A stack of two layers of electrons

Fermions with the Coulomb interaction fill parallel planes, each with density 1/(πr_s²) and a neutralizing background in that plane, with no tunnelling. In Hartree units, we bound the ground-state energy per particle, ε, for d = 3, 10 and 30.

Layer | Height z | Charge | r_s | Flavours | Principal masses
1 | 0 | −1 | 8 | 2 | 1, 2
2 | d | −1 | 8 | 6 | 1, 9

Bounds on ε are rounded outwards (lower ones down, upper ones up). Gaps and the trial's gain come from the printed numbers.

A layer with ν flavours has kinetic energy at least t = 1/(ν m r_s²), and its Fermi sea has the exchange energy −8/(3π√ν r_s), with m the masses' geometric mean and exchange reduced by the ellipse. From above, each layer is independently a sea, a polarized sea or a crystal (a polarized determinant of Gaussians on a triangular lattice). Let x be its share of the particles.

Layer | Share x | t | Exchange | Best state | Kinetic | Potential
1 | 1/2 | 0.00552 | −0.0745 | crystal | 0.0203 | −0.1218
2 | 1/2 | 0.000868 | −0.0403 | crystal | 0.0174 | −0.1243
So Σxt = 0.0032 and ε ≤ −0.104.

From below (Onsager, Lieb–Narnhofer), smear each charge of layer i, and its background, over a ball of radius Rᵢ, and let zᵢⱼ be the layers' distances. By Newton's theorem that can only lower repulsion. The smeared energy is positive, once the self-energies 3x/(5R) are added. A sheet's potential is −2πn|z|, so unsmearing the backgrounds costs xᵢ⟨|zᵢⱼ + h − h′| − zᵢⱼ⟩/r_s,j² for each ordered pair of layers, h and h′ being heights in their balls. Within a layer that's 18xR/(35r_s²). For hollow shells 3/5 and 18/35 become 1/2 and 2/3.

d = 3 | 1 | 2
R | 6.5 | 6.5
R/r_s | 0.81 | 0.81
self-energy | 0.0462 | 0.0462
own background | 0.0261 | 0.0261
The overlap 1–2 (6.5 + 6.5 > 3) costs 0.0178. So ε ≥ 0.0032 − 0.0924 − 0.0522 − 0.0178, which certifies −0.160.

d = 10 | 1 | 2
R | 8.1 | 8.1
R/r_s | 1.0 | 1.0
self-energy | 0.0370 | 0.0370
own background | 0.0325 | 0.0325
The overlap 1–2 (8.1 + 8.1 > 10) costs 0.0009. So ε ≥ 0.0032 − 0.0740 − 0.0650 − 0.0009, which certifies −0.137.

d = 30 | 1 | 2
R | 8.6 | 8.6
R/r_s | 1.1 | 1.1
self-energy | 0.0349 | 0.0349
own background | 0.0346 | 0.0346
No two layers' balls overlap. So ε ≥ 0.0032 − 0.0698 − 0.0692, which certifies −0.136.

ε ≥ | d = 3 | d = 10 | d = 30
equal shells | −0.167 (R = 5.2) | −0.143 (R = 6.5) | −0.142 (R = 6.9)
unequal shells | −0.167 | −0.143 | −0.142
unequal balls | −0.160 | −0.137 | −0.136
best gap/0.107, the trial's gain over Σxt | 52% | 31% | 30%